Finite-size gap criteria for a 6-state chain with a matrix-product ground state

On an infinite chain with the states |0⟩, |1⟩, |2⟩, |3⟩, |4⟩, |5⟩, Ω has amplitudes ⋯A(s₁)A(s₂)⋯, where
A(0) = [[0,0,0], [0,0,1], [2,0,0]]
A(1) = [[0,0,0], [1,0,0], [0,0,0]]
A(2) = [[0,2,0], [0,0,2], [−1,0,0]]
A(3) = [[1,0,0], [0,0,0], [0,0,0]]
A(4) = [[0,0,0], [0,0,0], [0,0,1]]
A(5) = [[0,0,1], [0,0,0], [0,0,0]]
In H = Σhᵢ, each h projects 2 adjacent sites on the kernel of their density matrix in Ω. Bound the bulk gap Δ.

All bounds are rounded outwards (lower ones down, upper ones up). The percentage after “at least” comes from the printed bounds, and is rounded down.

The entries of A(s₁)A(s₂) give the 2-site states that occur in Ω:
(1,1): 2|21⟩ + |33⟩ + 2|50⟩ − |52⟩
(1,2): 2|32⟩
(1,3): 2|20⟩ + 4|22⟩ + |35⟩ + |54⟩
(2,1): 2|00⟩ − |02⟩ + |13⟩ + 4|20⟩ − 2|22⟩
(2,2): 2|12⟩
(2,3): |04⟩ + |15⟩ + 2|24⟩
(3,1): 2|03⟩ − |23⟩ + 2|40⟩ − |42⟩
(3,2): 4|02⟩ − 2|22⟩
(3,3): 2|05⟩ − |25⟩ + |44⟩
They span 9 of 36 dimensions. Products of length 2 span all 3×3 matrices and 3 sites have exactly 9 zero-energy states. So on any longer stretch those differ only by their end indices, and Ω is the infinite chain's only one. The range of h is the orthogonal complement, spanned by these vectors:
|01⟩; |10⟩; |11⟩; |14⟩; |30⟩; |31⟩; |34⟩; |41⟩; |43⟩; |45⟩; |51⟩; |53⟩; |55⟩
|35⟩ − |54⟩; |00⟩ − 2|13⟩; 2|00⟩ − |20⟩ + |35⟩ + |54⟩; 4|00⟩ + |02⟩ + |13⟩ − |20⟩ + 2|22⟩ − 3|35⟩ − 3|54⟩
|03⟩ − |40⟩; |23⟩ − |42⟩; |03⟩ + |23⟩ + |42⟩
|04⟩ − |15⟩; |04⟩ + |15⟩ − |24⟩
|25⟩ + |44⟩; |05⟩ + |25⟩ − |44⟩
|21⟩ − |50⟩; |33⟩ + |52⟩; |21⟩ − |33⟩ + |52⟩

H² is H plus anticommutators, and only those of overlapping terms can be negative. Projectors obey {h₁,h₂} ≥ −c(h₁ + h₂), where c² is the largest eigenvalue x < 1 of h₁h₂. Its distinct blocks with such an x above 0:
On the 27 states connected to |000⟩ h₁ and h₂ have ranks 17 and 17; x = 0.8356
On the 17 states connected to |001⟩ h₁ and h₂ have ranks 11 and 14; (5x − 1)(3055x − 1067)(x − 1)⁹ = 0; x = 0.3493
On the 14 states connected to |003⟩ h₁ and h₂ have ranks 8 and 11; (94x − 11)(13x − 5)(x − 1)⁶ = 0; x = 5/13
On the 17 states connected to |004⟩ h₁ and h₂ have ranks 11 and 11; (x − 1)⁶(430755x⁴ − 1124272x³ + 1059531x² − 421378x + 58224) = 0; x = 0.8621
On the 15 states connected to |005⟩ h₁ and h₂ have ranks 9 and 10; (282x − 55)(x − 1)⁵(71487x³ − 119938x² + 50311x − 40) = 0; x = 0.8632
On the 11 states connected to |030⟩ h₁ and h₂ have ranks 9 and 6; (47x − 1)(x − 1)⁵ = 0; x = 1/47
On the 7 states connected to |031⟩ h₁ and h₂ have ranks 6 and 6; (25x − 1)(x − 1)⁵ = 0; x = 1/25
On the 4 states connected to |103⟩ h₁ and h₂ have ranks 3 and 3; (10x − 1)(x − 1)² = 0; x = 1/10
On the 3 states connected to |104⟩ h₁ and h₂ have ranks 2 and 2; (3x − 2)(x − 1) = 0; x = 2/3
On the 3 states connected to |105⟩ h₁ and h₂ have ranks 2 and 2; (6x − 1)(x − 1) = 0; x = 1/6
So c ≤ 0.93: H² ≥ (1 − 2c)H has coefficient −0.86 and fails.

Finite-size criteria. Let εₘ be the least nonzero level of m consecutive terms. Here ε₄ ≥ 0.0682, so for weights wⱼ the translates of (Σwⱼhⱼ)² sum to at least ε₄(Σwⱼ)²H/4, by Cauchy–Schwarz. That sum counts the products of terms n apart with weight qₙ = Σwⱼwⱼ₊ₙ. Compared with q₁H², it lacks only products of commuting terms, which are ≥ 0, and h² = h bounds its excess.
Knabe's flat weights: w = (1, 1, 1, 1), q = (4, 3, 2, 1), so 3H² + H ≥ (4²/4)·0.0682H, which is empty unless ε₄ > 1/4.
Gosset and Mozgunov's j(m + 1 − j): w = (2, 3, 3, 2), q = (26, 21, 12, 4), so 21H² + 5H ≥ (10²/4)·0.0682H, which is empty unless ε₄ > 1/5.

The transfer map E(X) = ΣA(s)XA(s)ᵀ is [[1,4,1], [1,0,5], [5,0,1]] on X₁₁,X₂₂,X₃₃ and [[0,4,0], [0,0,0], [−2,0,0]] on X₁₂,X₂₃,X₃₁ (likewise transposed). From x⁶(x − 6)(x² + 4x + 16) = 0 its top eigenvalue is λ = 6, with left eigenvector L = diag(15, 10, 13) and right R = diag(1, 1, 1). The next in modulus is 4.00e^(±0.67πi), so the correlation length is 2.47.

One site has density matrix [[62,0,−6,0,0,0], [0,10,0,0,0,0], [−6,0,113,0,0,0], [0,0,0,15,0,0], [0,0,0,0,13,0], [0,0,0,0,0,15]]/228. A single mode Σₓe^(ikx)(Oₓ − ⟨O⟩)Ω is orthogonal to Ω, so Δ is at most its energy f/S, where f and S are the Fourier sums over all x of ⟨O₀†HOₓ⟩ and of the connected Cₓ = ⟨O₀†Oₓ⟩. Cₓ and S come from unrounded values. The 9 best distinct bounds from the |s⟩⟨t|, with k the best multiple of π/2 or π/3 for each O:
O | ⟨O⟩ | C₀, C₁, C₂ | f | k | S | Δ ≤
|0⟩⟨0| | 31/114 | 0.198, −0.0447, −0.0184 | 0.1336 − 0.01821 cos k | 2π/3 | 0.3790 | 0.377
|0⟩⟨1| | 0 | 5/114, 0, 0 | 0.0151 | π | 155/3078 | 0.300
|1⟩⟨1| | 5/114 | 0.0419, −25/12996, 0.00295 | 263/6669 | π | 35/684 | 0.771
|2⟩⟨0| | −1/38 | 0.271, −0.0299, −0.0246 | 0.1872 − 0.01981 cos k | 2π/3 | 469/1083 | 0.456
|2⟩⟨1| | 0 | 5/114, 0, 0 | 0.02009 | 0 | 155/3078 | 0.399
|2⟩⟨2| | 113/228 | 0.250, −17/5776, −0.0442 | 0.144 + 0.0314 cos k | 2π/3 | 0.405 | 0.317
|2⟩⟨3| | 0 | 5/76, 0, 0 | 0.02346 | 0 | 5/76 | 0.357
|2⟩⟨4| | 0 | 13/228, 0, 0 | 0.0350 | 0 | 403/6156 | 0.535
|2⟩⟨5| | 0 | 5/76, 0, 0 | 0.0137 | 0 | 5/76 | 0.209
Optimizing a plane wave of one tensor B that replaces the A's on 1, 2 sites (45, 270 parameters, 0.2 s) gives Δ ≤ 0.0458, 0.0361 at k = 2π/3.

The lower bounds from each length follow, but no length makes a finite-size criterion positive. A semidefinite program also looks for a γ for which H² − γH splits into positive m-term pieces and positive distant products, so Δ ≥ γ.
m | largest matrix | εₘ ≥ | unknowns in the program | γ | seconds
2 | 27 | 0.0709 | 41 | fails (≈ −0.47) | 0.08
3 | 112 | 0.0694 | 1086 | fails (≈ −0.047) | 2
4 | 508 | 0.0682 | – | not run | 0.6

So Δ ≤ 0.0361, and none of these lower bounds is positive. The level ε₄ exceeds Δ by at least 88%.

Multiplying A(4) by t and rebuilding h gives these brackets, from γ on 3 terms and B on 1 site:
t | correlation length | Δ
1/3 | 3.18 | 0 to 0.0259
1/2 | 3.05 | 0 to 0.0300
1 | 2.47 | 0 to 0.0458
2 | 1.31 | 0.0578 to 0.107
3 | 0.686 | 0.105 to 0.117